Spectral gap of a quantum graph with 13 vertices and 20 wires

The wires are AC, CE of length 1; CD, EJ, HI, HJ, HK, IK, JK of length 2; AB of length 3; AD, BC, BL, CF, DF, EG, EH, FG, GJ, IM of length 4. The Hamiltonian is −d²/dx², with ψ continuous and outgoing slopes that add up to zero at each vertex, so λ₁ = 0. Bound the gap λ₂. Does deleting a wire raise it or lower it?

Bounds are rounded outwards (lower ones down, upper ones up). Percentages and ratios come from the printed bounds.

Cutting BL or IM disconnects the graph, so rearrangement compares it only with an interval of the same length 59 (Nicaise): λ₂ ≥ π²/3481 ≥ 0.00283.

From above, take ψ linear on each wire, with A = −5, B = −8, C = −3, D = −4, E = 1, F = −3, G = 1, H = 7, I = 9, J = 5, K = 7, L = −11, M = 12.

wire | ℓ | ∫ψ′² | ∫ψ | ∫ψ²
AB | 3 | 3 | −39/2 | 129
AC | 1 | 4 | −4 | 49/3
AD | 4 | 1/4 | −18 | 244/3
BC | 4 | 25/4 | −22 | 388/3
BL | 4 | 9/4 | −38 | 364
CD | 2 | 1/2 | −7 | 74/3
CE | 1 | 16 | −1 | 7/3
CF | 4 | 0 | −12 | 36
DF | 4 | 1/4 | −14 | 148/3
EG | 4 | 0 | 4 | 4
EH | 4 | 9 | 16 | 76
EJ | 2 | 8 | 6 | 62/3
FG | 4 | 4 | −4 | 28/3
GJ | 4 | 4 | 12 | 124/3
HI | 2 | 2 | 16 | 386/3
HJ | 2 | 2 | 12 | 218/3
HK | 2 | 0 | 14 | 98
IK | 2 | 2 | 16 | 386/3
IM | 4 | 9/4 | 42 | 444
JK | 2 | 2 | 12 | 218/3
all | 59 | 271/4 | 21/2 | 5785/3

With its mean removed, λ₂ ≤ (271/4)/(5785/3 − (21/2)²/59) = 47967/1363937 ≤ 0.03517.

On all such functions, ∫ψ′² − 0.033∫ψ² has the diagonal (1.495, 0.7123, 2.868, 0.89, 1.879, 0.618, 0.618, 1.64, 1.162, 1.64, 1.434, 0.206, 0.206) and the off-diagonals −1.0055 for ℓ = 1, −0.511 for ℓ = 2, −0.3498 for ℓ = 3 and −0.272 for ℓ = 4. Of its pivots 1.50, 0.630, 1.78, 0.523, 0.975, 0.072, −1.69, 1.71, 1.01, 2.35, 0.670, 0.099, 0.021, one is negative, so these functions' gap exceeds 0.033. The rest of a general ψ vanishes at the vertices, adds its energy without a cross term, and costs at least π²/16. By Cauchy–Schwarz, 1/λ₂ ≤ 1/0.033 + 16/π², so λ₂ ≥ 0.03132. Dividing the wires into equal elements, the same two arguments give:

length | nodes | lower | upper | width/upper | time
1 | 52 | 0.03355 | 0.03367 | 0.36% | 5 ms
1/2 | 111 | 0.033570 | 0.033599 | 0.086% | 10 ms
1/4 | 229 | 0.0335738 | 0.0335810 | 0.021% | 50 ms
1/8 | 465 | 0.0335747 | 0.0335767 | 0.0060% | 0.3 s

On a wire of length ℓ, a solution of energy k² is fixed by its end values, which allows an exact count. The number of levels below k² is Σ⌊kℓ/π⌋ plus the number of negative Gaussian pivots of the vertex matrix with diagonal Σ cot kℓ and off-diagonals −1/sin kℓ.

Here every kℓ is below π, so only the pivots count.

k | pivots, A to M | count
0.18323 | 8.14, 3.40, 9.64, 2.78, 5.16, 0.133, −35.3, 9.17, 5.47, 11.6, 3.37, 0.490, 0.00014 | 1
0.18324 | 8.14, 3.40, 9.64, 2.78, 5.15, 0.133, −35.4, 9.17, 5.47, 11.6, 3.37, 0.490, −0.00014 | 2

The count alone gives 0.0335732 ≤ λ₂ ≤ 0.0335769, and its lower bound is 12 times the first one. The elements' best lower and upper bounds are sharper, so in all 0.0335747 ≤ λ₂ ≤ 0.0335767.

Deleting a wire removes both a connection and some length. The same count is repeated for each wire that lies on a loop.

deleted | trial ψ at its vertices | new λ₂ ≥ | new λ₂ ≤ | change of midpoint
EH | 1, 7 | 0.028193 | 0.028194 | −16%
BC | −8, −3 | 0.031301 | 0.031302 | −6.8%
CE | −3, 1 | 0.0094357 | 0.0094359 | −72%
EJ | 1, 5 | 0.025662 | 0.025663 | −24%
FG | −3, 1 | 0.029022 | 0.029023 | −14%
GJ | 1, 5 | 0.030311 | 0.030312 | −9.7%
AB | −5, −8 | 0.031354 | 0.031356 | −6.6%
AC | −5, −3 | 0.028923 | 0.028924 | −14%
HI | 7, 9 | 0.031900 | 0.031901 | −5.0%
HJ | 7, 5 | 0.032665 | 0.032666 | −2.7%
IK | 9, 7 | 0.033698 | 0.033699 | +0.37%
JK | 5, 7 | 0.030929 | 0.030930 | −7.9%
AD | −5, −4 | 0.035057 | 0.035058 | +4.4%
CD | −3, −4 | 0.033465 | 0.033466 | −0.33%
DF | −4, −3 | 0.033884 | 0.033885 | +0.92%
CF | −3, −3 | 0.034198 | 0.034199 | +1.9%
EG | 1, 1 | 0.033587 | 0.033588 | +0.04%
HK | 7, 7 | 0.035092 | 0.035093 | +4.5%

Among these, the largest rise is 4.5%, for HK, and the largest fall is 72%, for CE.